Positive kernels for the spin-½ chain with XX couplings (3/4)^(r − 1) and a transverse field

Each site n ∈ ℤ has a spin Sₙ of length ½ (ħ = 1), and

H = Σₙ Σᵣ J(r) (SˣₙSˣₙ₊ᵣ + SʸₙSʸₙ₊ᵣ) + Σₙ [−0.5 Sᶻₙ],

with J(r) = (3/4)^(r − 1) for every r ≥ 1. Bound the ground-state energy per site, e, with no cut-off on the range.

Bounds are rounded outwards (lower ones down, upper ones up), and each term of a lower bound, such as the self-energy, is rounded down. Gaps and percentages come from the printed numbers.

For a block of ℓ adjacent spins with total spin T, let Q(ℓ) = (Tˣ)² + (Tʸ)² ≥ 0. Summed over positions, it holds each pair at distance r < ℓ with weight 2(ℓ − r), and each [(Sˣₙ)² + (Sʸₙ)²] with weight ℓ. Since J = 1, 3/4, 9/16, 27/64, 81/256, 243/1024, … is convex, the numbers a(ℓ) = [J(ℓ − 1) − 2J(ℓ) + J(ℓ + 1)]/2 are positive: a(4) = 9/512, a(5) = 27/2048, a(6) = 81/8192, a(7) ≈ 0.00742, …. Per site, the sum of a(ℓ)Q(ℓ) over ℓ ≥ 4 is ½G(0) [(Sˣₙ)² + (Sʸₙ)²] + Σᵣ G(r) [SˣₙSˣₙ₊ᵣ + SʸₙSʸₙ₊ᵣ], where G equals J for r ≥ 3 and continues inwards along a straight line, G(2) = 45/64, G(1) = 27/32 and G(0) = 63/64. G is called a positive kernel because this operator is nonnegative. Odd blocks have half-integer spin and Q ≥ 1/2, so it is even at least (1/2)[a(5) + a(7) + …] ≥ 0.0150.

Taking that operator out of H leaves J − G = 5/32 at r = 1 and 3/64 at r = 2, the short-range terms, and the self-energy −(63/128) [(Sˣₙ)² + (Sʸₙ)²] = −63/256. Apart from that constant, this is the sum of the translates of

K = (5/64) (Sˣ₁Sˣ₂ + Sʸ₁Sʸ₂ + Sˣ₂Sˣ₃ + Sʸ₂Sʸ₃) + (3/64) (Sˣ₁Sˣ₃ + Sʸ₁Sʸ₃) − (1/6) (Sᶻ₁ + Sᶻ₂ + Sᶻ₃),

and so at least K's lowest level per site. The sectors of K begin at 0.25 for total Sᶻ = −3/2 (1 state), 0.039 for −½ (3), −0.128 for ½ (3) and −0.25 for 3/2 (1). So e ≥ −0.25 − 0.2461 + 0.015 = −0.4811.

A matrix-product state of bond dimension 24, with blocks of over 49 spins bounded piecewise by Cauchy–Schwarz, gives e ≤ −0.267. It has ⟨Q(4)⟩ = 1.02, ⟨Q(5)⟩ = 1.33, ⟨Q(6)⟩ = 1.48, ⟨Q(7)⟩ = 1.77 and ⟨Q(12)⟩ = 2.86. Its Σ a(ℓ)[⟨Q(ℓ)⟩ − min Q(ℓ)] over 4 ≤ ℓ ≤ 49 is 0.107, which is 50% of the gap from −0.267 down to −0.4811.

Using only blocks with ℓ ≥ 6 gives G(0), …, G(4) ≈ 0.7119, 0.6328, 0.5537, 0.4746, 0.3955, so J − G ≈ 0.3672, 0.1963, 0.0879, 0.0264. Sharing each remaining term unevenly among its copies on five spins gives

K = 0.1224 (Sˣ₁Sˣ₂ + Sʸ₁Sʸ₂) + 0.0612 (Sˣ₂Sˣ₃ + Sʸ₂Sʸ₃) + 0.0612 (Sˣ₃Sˣ₄ + Sʸ₃Sʸ₄) + 0.1224 (Sˣ₄Sˣ₅ + Sʸ₄Sʸ₅) + (1963/30000) (Sˣ₁Sˣ₃ + Sʸ₁Sʸ₃) + (1963/30000) (Sˣ₂Sˣ₄ + Sʸ₂Sʸ₄) + (1963/30000) (Sˣ₃Sˣ₅ + Sʸ₃Sʸ₅) + 0.04395 (Sˣ₁Sˣ₄ + Sʸ₁Sʸ₄) + 0.04395 (Sˣ₂Sˣ₅ + Sʸ₂Sʸ₅) + 0.0264 (Sˣ₁Sˣ₅ + Sʸ₁Sʸ₅) − (1/12) Sᶻ₁ − (1/12) Sᶻ₂ − (1/6) Sᶻ₃ − (1/12) Sᶻ₄ − (1/12) Sᶻ₅.

The lowest sectors of K begin at −0.077 for total Sᶻ = −½, −0.206 for ½, −0.230 for 3/2 and −0.25 for 5/2. So e ≥ −0.2500 − 0.1780 (self-energy) + 0.0084 (odd blocks) − 0.0001 (rounding of the couplings) = −0.4197.

Below, couplings that fit in a cluster are bounded by minimizing over density matrices with equal left and right marginals. The longer ones are each set to their least value, −0.5 J(r), or absorbed in a kernel that equals J at those distances. It is the straight line, or an optimized one that may hold any squares of weighted sums of 25 adjacent spins and reweight the odd blocks. A gap is the distance to −0.267 as a fraction of |e| ≈ 0.267.

spins | ΣJ beyond the cluster | bond by bond | gap | straight line | gap | optimized | gap | its time
3 | 2.3 | −1.514 | 467% | −0.4811 | 80% | −0.448 | 68% | 0.08 s
4 | 1.7 | −1.240 | 364% | −0.446 | 67% | −0.411 | 54% | 0.09 s
5 | 1.3 | −0.976 | 266% | −0.4196 | 57% | −0.378 | 42% | 0.1 s
6 | 0.95 | −0.810 | 203% | −0.390 | 46% | −0.351 | 31% | 0.1 s
7 | 0.71 | −0.666 | 149% | −0.368 | 38% | −0.329 | 23% | 0.5 s
8 | 0.53 | −0.567 | 112% | −0.346 | 30% | −0.311 | 16% | 3 s

Altogether −0.311 ≤ e ≤ −0.267. The lower bound comes from the table's optimized entry for eight spins, by a separate certificate that is not printed. On eight spins the optimized kernel leaves a gap of 0.044, 6.8 times smaller than the 0.300 from bounding far bonds one by one. The kernels there, and the uncertified means of SˣₙSˣₙ₊ᵣ + SʸₙSʸₙ₊ᵣ (which with the optimized G all vanish to four decimals), are:

r | J | straight-line G | optimized G | mean in the trial state
0 | – | 0.40 | 0.25 | –
1 | 1.0 | 0.37 | 0.19 | −0.237
2 | 0.75 | 0.33 | 0.15 | 0.163
3 | 0.56 | 0.30 | 0.12 | −0.108
4 | 0.42 | 0.27 | 0.11 | 0.087
5 | 0.32 | 0.23 | 0.10 | −0.079
6 | 0.24 | 0.20 | 0.10 | 0.070
7 | 0.18 | 0.17 | 0.11 | −0.061